Smearing bounds for an electron gas in three bands

Point charges Z fill space on a rigid background of charge density −3/(4πr_s³), with Coulomb forces, in Hartree units. We bound the ground-state energy per particle, ε, at r_s = 0.2, 2, 15 and 60.

Species | Fixed share | Z | Principal masses | Statistics
A | 0.2 | 1 | 1, 1, 2 | Fermi, twelve flavours
B | 0.1 | 1 | 2, 2, 4 | Fermi, twelve flavours
C | 0.7 | 1 | 4 | Fermi, four flavours

Bounds are rounded outwards (lower ones down, upper ones up), and each species' trial energy is rounded up. Gaps come from the printed numbers.

Following Lieb and Narnhofer, smear each charge over a radius R, with a share Q(y) of it within yR. By Newton's theorem that lowers the repulsion, and with the self-energies Z²α/R added the electrostatic energy is positive. Here α = (1 + ∫₀¹Q²/y² dy)/2. The background costs ZβR²/(2r_s³) more, with β = ∫₀¹y² dQ. The best R = r_s∛(Zα/β) bounds the potential energy by −cZ^(5/3)/r_s, where c = (3/2)∛(α²β).

(a) The density ∝ y³(1 − y²)² has Q = 10y⁶ − 15y⁸ + 6y¹⁰, so Q²/y² = 100y¹⁰ − 300y¹² + 345y¹⁴ − 180y¹⁶ + 36y¹⁸. Then 2α = 1 + 100/11 − 300/13 + 23 − 180/17 + 36/19 = 60992/46189, and β = 15/2 − 12 + 5 = 1/2. So ∛(α/β) = 1.097 and c ≤ 0.9028.

(b) The density ∝ (1 − y²)/y has Q = 2y² − y⁴, so Q²/y² = 4y² − 4y⁴ + y⁶. Then 2α = 1 + 4/3 − 4/5 + 1/7 = 176/105, and β = 1 − 2/3 = 1/3. So ∛(α/β) = 1.360 and c ≤ 0.9246.

(c) The density ∝ y(1 + 2y³) has Q = (7/15)y⁴ + (8/15)y⁷, so Q²/y² = (49/225)y⁶ + (112/225)y⁹ + (64/225)y¹². Then 2α = 1 + 7/225 + 56/1125 + 64/2925 = 1792/1625, and β = 14/45 + 56/135 = 98/135. So ∛(α/β) = 0.9124 and c ≤ 0.9065.

The uniform ball has α = β = 3/5 and c = 9/10, the best of these. Ideal Fermi seas, with the masses' geometric mean, bound the kinetic energy by (0.2 × 0.090835 + 0.1 × 0.028611 + 0.7 × 0.13719)/r_s² = 0.11706/r_s². From above, fermions take the best of a Fermi sea, a polarized one and a polarized determinant of Gaussians on a bcc lattice. The species are either mixed but independent, or apart in neutral domains, and the table has each one's energy per particle.

r_s | 0.2 | 2 | 15 | 60
ε ≥, (a) | −1.588 | −0.4222 | −0.05967 | −0.01502
ε ≥, (b) | −1.697 | −0.4331 | −0.06112 | −0.01538
ε ≥, (c) | −1.606 | −0.4240 | −0.05992 | −0.01508
ε ≥, uniform balls | −1.574 | −0.4208 | −0.05948 | −0.01497
A mixed | 1.542 (sea) | −0.0502 (sea) | −0.02440 (crystal) | −0.00741 (crystal)
B mixed | 0.137 (sea) | −0.1005 (crystal) | −0.02243 (crystal) | −0.00626 (crystal)
C mixed | 1.816 (sea) | −0.1773 (crystal) | −0.04222 (crystal) | −0.01190 (crystal)
ε ≤, mixed | 1.594 | −0.1442 | −0.03667 | −0.01043
A apart | 5.393 (sea) | −0.0583 (sea) | −0.03623 (crystal) | −0.01198 (crystal)
B apart | 2.073 (sea) | −0.1115 (polarized) | −0.04303 (crystal) | −0.01284 (crystal)
C apart | 2.533 (sea) | −0.1831 (crystal) | −0.04681 (crystal) | −0.01331 (crystal)
ε ≤, apart | 3.059 | −0.1509 | −0.04431 | −0.01299
best gap/(0.9/r_s) | 70% | 60% | 25% | 13%